Lower bounds from spin-reflection positivity for a C₁₀H₁₀ non-Kekulé diradical with one square in the Pariser–Parr–Pople model

The molecule is C₁₀H₁₀, with the SMILES [CH2]C=CC1=CC(C=C[CH2])=C1. Its 10 carbons, numbered in that order, have one π orbital each, and the 10 bonds are 1–2–…–9, 4–10 and 6–10. The Hamiltonian is H = −t Σ hᵢⱼ + U Σ nᵢ↑nᵢ↓ + Σ Vᵢⱼ(nᵢ − 1)(nⱼ − 1), where hᵢⱼ = Σσ (c†ᵢσ cⱼσ + h.c.) hops along a bond. Here t = 2.4 eV and U = 8 eV. The geometry is idealized as flat, with bonds of 1.4 Å, regular rings, radial bonds from the rings and 120° angles in the chains; 1–2–3–4, 2–3–4–5, 10–6–7–8 and 6–7–8–9 are trans. The last sum has each pair of atoms once. At r Å apart, Vᵢⱼ is the screened form U/(2√(1 + 0.6117r²)) rounded to 0.01 eV, which at the shortest distances gives 2.70 eV at 1.40 Å, 2.17 eV at 1.98 Å and 1.87 eV at 2.42 Å.

E(M) is the lowest energy of this finite lattice model with 10 π electrons and Sᶻ = M, that is, with total spin at least M. We certify these energies and the spin gap.

Bounds are rounded outwards (lower ones down, upper ones up), unless marked ≈. Differences and percentages come from the printed numbers, and errors marked < are rounded up.

Atoms 1, 3, 5, 7, 9 and 10 form one sublattice, against four in the other, and we start from half the difference, M = 1. Exchange particles and holes for the down spins, with a sign on one sublattice. A state becomes a 210×210 matrix W, indexed by the occupations a of six up electrons and b of six down holes. H acts as L(W) = TW + WT + D∘W, where T is the spinless hopping, ∘ multiplies entries, and D(a, b) = ½Σᵢⱼ Vᵢⱼ(aᵢ − bᵢ)(aⱼ − bⱼ) with Vᵢᵢ = 8 eV. Moving one electron from atom 1 to 2 costs D = 8 − 2.7 = 5.3 eV. The matrix V has no eigenvalue below 4.62 eV, so the cross term −a·Vb is minus a Gram matrix.

Replacing a Hermitian W by |W| can't raise that term and changes no other, so some lowest state has W₀ ⪰ 0 (Lieb). If W ≻ 0 and L(W) ⪰ eW, then E(1) tr(W₀W) = tr(W₀L(W)) ≥ e tr(W₀W). This matrix form of Barta's bound needs only 210×210 factorizations for 44,100 amplitudes. The Hückel levels are ±5.527, ±3.883, ±3.127, ±1.483 and 0 (twice) eV. W = 1 has L(W) = 2T, so the lowest six give e ≈ 2×(−14.020) = −28.040 eV. The best determinant found gives −16.34862 eV and a converged Lanczos vector −17.79467 eV. Errors below are measured from the latter, as shares of the correlation energy between the two, 1.44605 eV.

The matrix exp(−βT) is a projected spin-density-wave state, and multiplying its entries by exp(−gD), a Jastrow factor, keeps it positive (β and g are in 1/eV). With tr W² = 1 and δ = 10⁻⁷ added to the diagonal, the largest e and the Rayleigh quotient bracket E(1) (a dash is below −100):

β | g = 0 | g = 0.02 | g = 0.05 | g = 0.07 | g = 0.1
0.2 | [−20.1, −14.5] | [−20.3, −14.0] | [−21.0, −13.0] | [−21.5, −12.3] | [−22.1, −11.1]
0.4 | [–, −16.3] | [−50, −16.6] | [−19.2, −16.5] | [−19.1, −16.2] | [−19.8, −15.5]
0.5 | [–, −16.2] | [−76, −16.7] | [−23.0, −17.03] | [−18.72, −16.94] | [−19.3, −16.4]
1 | [–, −15.6] | [–, −16.4] | [−44, −17.23] | [−33, −17.47] | [−26.1, −17.42]
2 | [–, −15.3] | [–, −16.1] | [−73, −17.03] | [−57, −17.34] | [−44, −17.40]
5 | [–, −15.2] | [–, −16.0] | [–, −16.95] | [–, −17.27] | [–, −17.34]

The best lower bound here, at β = 0.5 and g = 0.07, errs by 64%, and the best upper bound, at β = 1 and g = 0.07, by 22%. The latter state's own lower bound is worse than that of W = 1. Lanczos vectors grown from W = 1 needn't be positive, so δ is tuned for their lower bounds.

steps | least eigenvalue of W | δ | E(1) ≥ | error | E(1) ≤ | error
4 | −0.03 | 0.1 | −21.28 | 241% | −15.013 | 192%
8 | −0.01 | 0.1 | −19.81 | 139% | −17.396 | 28%
12 | −0.01 | 0.1 | −21.75 | 274% | −17.756 | 2.7%
16 | −4×10⁻⁴ | 0.01 | −20.00 | 153% | −17.7936 | 0.074%
24 | −2×10⁻⁵ | 3×10⁻⁴ | −17.91 | 8.0% | −17.79467 | <0.0007%
32 | 9×10⁻⁷ | 10⁻⁵ | −17.8031 | 0.58% | −17.79467 | <0.0007%

After 76 Lanczos steps, W's eigenvalues begin 0.892, 0.235, 0.209, 0.149 and 0.145. With δ = 10⁻⁹ it proves −17.79468 ≤ E(1) ≤ −17.79467 eV, in 0.4 s. Other sectors go the same way.

M | size of W | free electrons | E(M) ≥ | E(M) ≤ | E(M) − E(M − 1)
0 | 252 | −28.040 | −17.7947 | −17.7946 | –
1 | 210 | −28.040 | −17.7947 | −17.7946 | [−0.0001, 0.0001]
2 | 120 | −25.074 | −15.7729 | −15.7728 | [2.0217, 2.0219]
3 | 45 | −18.820 | −11.7381 | −11.7380 | [4.0347, 4.0349]
4 | 10 | −11.054 | −7.0654 | −7.0653 | [4.6726, 4.6728]
5 | 1 | 0.000 | 0.0000 | 0.0000 | [7.0653, 7.0654]

So E(1) belongs to a triplet, no state lies more than 0.0001 eV below it, and the lowest state of higher spin is 2.0217 to 2.0219 eV above it, against 2.966 eV for free electrons.